Relaxation rate of a birth–death process with saturable gain

A count n = 0, 1, 2, … rises by one at rate b(n) = 4n/(n + 6) + 12(n + 1)/(n + 4) (saturating self-activation + saturable gain) and falls by one at rate d(n) = 2n (decay). Bound the generator's gap Δ, with no cut-off on n.

Bounds are rounded outwards (lower ones down, upper ones up), and the constant B in Hardy's inequality is rounded up. Percentages come from the printed bounds.

For any observable f, the differences f(n+1) − f(n) decay under a tridiagonal matrix whose row n is −d(n), a(n) = b(n) + d(n+1), −b(n+1). Constants drop out, so its lowest level is Δ. A positive trial vector with successive ratios v(n) gives Chen's Barta-type bound Δ ≥ inf κ(n), κ = a(n) − d(n)/v(n−1) − b(n+1)v(n).
With v = 1, κ = (2n⁴ + 44n³ + 298n² + 592n − 312)/[(n + 7)(n + 5)(n + 6)(n + 4)], and runs −13/35, 13/35, 17/21, 1.09, 1.28, 78/55, …. Its least value is at n = 0, and gives no bound.

From π(n+1)/π(n) = b(n)/d(n+1), the equilibrium π runs 0.060, 0.090, 0.120, 0.140, 0.144, 0.131, 0.107, 0.080, 0.054, 0.034, 0.020, 0.011, 0.0054, 0.0026, …, with median 4. Hardy's inequality gives Δ ≥ 1/(4B), where B is the largest product of a tail's probability and the resistance Σ1/(πb) between it and the median. From the unrounded π, the largest on each side are 0.1494 × 4.132 for n ≤ 1 and 0.2080 × 2.441 for n ≥ 7. So Δ ≥ 1/(4 × 0.618) ≥ 0.404.

To force κ ≥ x, take p(n) = b(n+1)v(n) from the pivots p(n) = a(n) − x − b(n)d(n)/p(n−1). Long values of b, d and a are shown to five digits, but used unrounded:
n | b | d | a | p at x = 1.12, rounded down | at 1.13, up
0 | 3 | 0 | 5 | 3.88 | 3.87
1 | 188/35 | 2 | 328/35 | 5.482 | 5.466
2 | 7 | 4 | 13 | 6.772 | 6.748
3 | 172/21 | 6 | 340/21 | 7.813 | 7.778
4 | 9.1 | 8 | 19.1 | 8.662 | 8.611
5 | 108/11 | 10 | 240/11 | 9.363 | 9.287
6 | 10.4 | 12 | 24.4 | 9.95 | 9.832
7 | 1556/143 | 14 | 3844/143 | 10.45 | 10.26
8 | 79/7 | 16 | 205/7 | 10.88 | 10.56
9 | 756/65 | 18 | 2056/65 | 11.26 | 10.68
10 | 167/14 | 20 | 475/14 | 11.62 | 10.47
11 | 1036/85 | 22 | 3076/85 | 11.99 | 9.448
12 | 149/12 | 24 | 461/12 | 12.44 | 5.746
13 | 4076/323 | 26 | 40.619 | 13.12 | −17.61
14 | 12.8 | 28 | 42.8 | – | –
As p(13) ≥ b(14), continue with v = 1. Then κ(14 + j) − 1.12 ≥ (22j⁴ + 1716j³ + 48638j² + 591264j + 2576880)/[25(j + 20)(j + 19)(j + 18)(j + 21)] ≥ 0, so Δ ≥ 1.12. The pivot −17.61 shows that a finite block has a level at or below 1.13, so Δ ≤ 1.13.

The same two tests, with x optimized:
pivots kept | tail v | Δ ≥ | Δ ≤ | width over the best upper bound | seconds
3 | 1 | 0.495 | 2.47 | 176% | 0.2
6 | 1 | 0.971 | 1.55 | 52% | 0.2
9 | 1 | 1.096 | 1.25 | 14% | 0.2
12 | 1 | 1.1189 | 1.144 | 2.2% | 0.2
15 | 1 | 1.12136 | 1.1240 | 0.24% | 0.2
18 | 1 | 1.12153 | 1.12171 | 0.016% | 0.2
21 | 1 | 1.12154 | 1.12156 | 0.0018% | 0.2

So 1.12154 ≤ Δ ≤ 1.12156, a width of 0.0018% of the upper bound. Hardy reaches 36% of that bound. The test function n has ⟨b⟩/Var n ≈ 8.72/7.26, about 1.07 times that bound (uncertified).